Stability against breakup of a trion on a neutral donor with hole mass 1 and electron masses 5, 5 and 2

Five point charges move in continuous three-dimensional space, with H = Σ pᵢ²/2mᵢ + Σᵢ<ⱼ qᵢqⱼ/rᵢⱼ and ħ = 1. Particles 1 to 5 have charges +1, −1, −1, −1, +1 and masses ∞, 5, 5, 2, 1. E is the bottom of the spectrum, with identical particles symmetric in space. Labels such as 12 name groups of particles. Is there a bound state, and by how much?

All bounds are rounded outwards (lower ones down, upper ones up). Percentages come from the printed numbers and, except the first trial function's, are rounded down.

By the HVZ theorem the continuum starts at the lowest breakup into two fragments. A trial energy proves binding only against lower bounds on those. A fragment with no attraction counts as 0, and a pair with attraction −g/r and ν = 1/mᵢ + 1/mⱼ has −g²/(2ν). Triples are bounded below by a verified local energy (Barta) or by their pairs, and quadruples by a splitting into triples. Upper bounds come from Gaussians or from their own breakups. Rounded outwards:
12, 13: g = 1, ν = 0.2, energy −2.5
14: g = 1, ν = 0.5, energy −1
25, 35: g = 1, ν = 1.2, energy [−0.4167, −0.4166]
45: g = 1, ν = 1.5, energy [−0.3334, −0.3333]
123: [−2.6516, −2.6387], at least 5.5% below its pair 12
124, 134: [−2.5042, −2.5000], not shown to be below its pair 12
125, 135: [−2.5034, −2.5000], not shown to be below its pair 12
145: [−1.0017, −1.0000], not shown to be below its pair 14
235: [−0.4525, −0.4507], at least 8.1% below its pair 25
245, 345: [−0.4217, −0.4178], at least 0.26% below its pair 25
1234: [−3.0149, −2.6387]
1235: [−3.3867, −3.0692]
1245, 1345: [−2.8655, −2.8333]
2345: [−0.6136, −0.4507]

The breakups, up to symmetry, are:
fragments | their charges | energy
1235 + 4 | 0, −1 | [−3.3867, −3.0692]
123 + 45 | −1, 0 | [−2.9850, −2.9720]
245 + 13 | −1, 0 | [−2.9217, −2.9178]
124 + 35 | −1, 0 | [−2.9209, −2.9166]
1245 + 3 | 0, −1 | [−2.8655, −2.8333]
1234 + 5 | −2, +1 | [−3.0149, −2.6387]
125 + 34 | +1, −2 | [−2.5034, −2.5000]
235 + 14 | −1, 0 | [−1.4525, −1.4507]
145 + 23 | +1, −2 | [−1.0017, −1.0000]
2345 + 1 | −2, +1 | [−0.6136, −0.4507]
234 + 15 | −3, +2 | 0
The lowest is 1235 + 4.

A first trial function is exp(−Σ aᵢⱼrᵢⱼ²), with a₁₂ = a₁₃ = 3.0, a₁₄ = 0.0076, a₂₅ = a₃₅ = 0.097, a₄₅ = 8.5×10⁻⁴ and the rest zero. Its kinetic energy is (3/2)Σaν ≈ (3/2)(2 × 3.0 × 0.2 + 0.0076 × 0.5 + 2 × 0.097 × 1.2 + 8.5×10⁻⁴ × 1.5) ≈ 2.16. Each ⟨1/r⟩ is √(8/(πΩ)), where Ω is the pair's resistance in a network of conductances aᵢⱼ: Ω₁₂ = Ω₁₃ = 0.3281, Ω₁₄ = 118.4, Ω₁₅ = 5.300, Ω₂₃ = 0.6458, Ω₂₄ = Ω₃₄ = 118.7, Ω₂₅ = Ω₃₅ = 5.296, Ω₄₅ = 122.6. The potential energy is −2 × 2.786 − 0.1467 + 0.6932 + 1.986 + 2 × 0.1465 − 2 × 0.6934 − 0.1441 ≈ −4.28. The total, about −2.12, is 37% short of −3.3867.

Sums of such Gaussians, symmetrized and with every aᵢⱼ locally optimized as a random search adds terms, under a growing cap on their widths, give in ball arithmetic the upper bounds U. Margins are relative, and rounded down.
Gaussians | U | margin below −3.3867 | below −3.0692 (no proof) | seconds
1 | −2.58 | −23.9% | −16.0% | 0.07
4 | −2.96 | −12.6% | −3.56% | 0.3
12 | −3.04 | −10.3% | −0.952% | 1.0
35 | −3.0671 | −9.44% | −0.0685% | 2.3
100 | −3.0692 | −9.38% | 0% | 5.9
300 | −3.0716 | −9.31% | 0.0781% | 29

The best U is 0.0024 below the fragments' own upper bound, but two upper bounds prove nothing. Binding stays unproved until 1235 + 4 can be shown to lie above −3.0716. A separate splitting of H into triples gives E ≥ −4.064, so the binding energy is at most 0.995.

In the last trial state (⟨1/r⟩ is rounded so as to raise the energy, and ⟨r⟩ is uncertified):
pairs | qᵢqⱼ | ⟨1/r⟩ | ⟨r⟩ | ⟨r⟩ of the pair alone
12, 13 | −1 | 3.4567 | 0.525 | 0.300
14 | −1 | 0.19024 | 7.70 | 0.750
15 | +1 | 0.72809 | 1.95 | –
23 | +1 | 1.6017 | 0.848 | –
24, 34 | +1 | 0.18856 | 7.73 | –
25, 35 | −1 | 0.75373 | 1.96 | 1.80
45 | −1 | 0.23901 | 7.56 | 2.25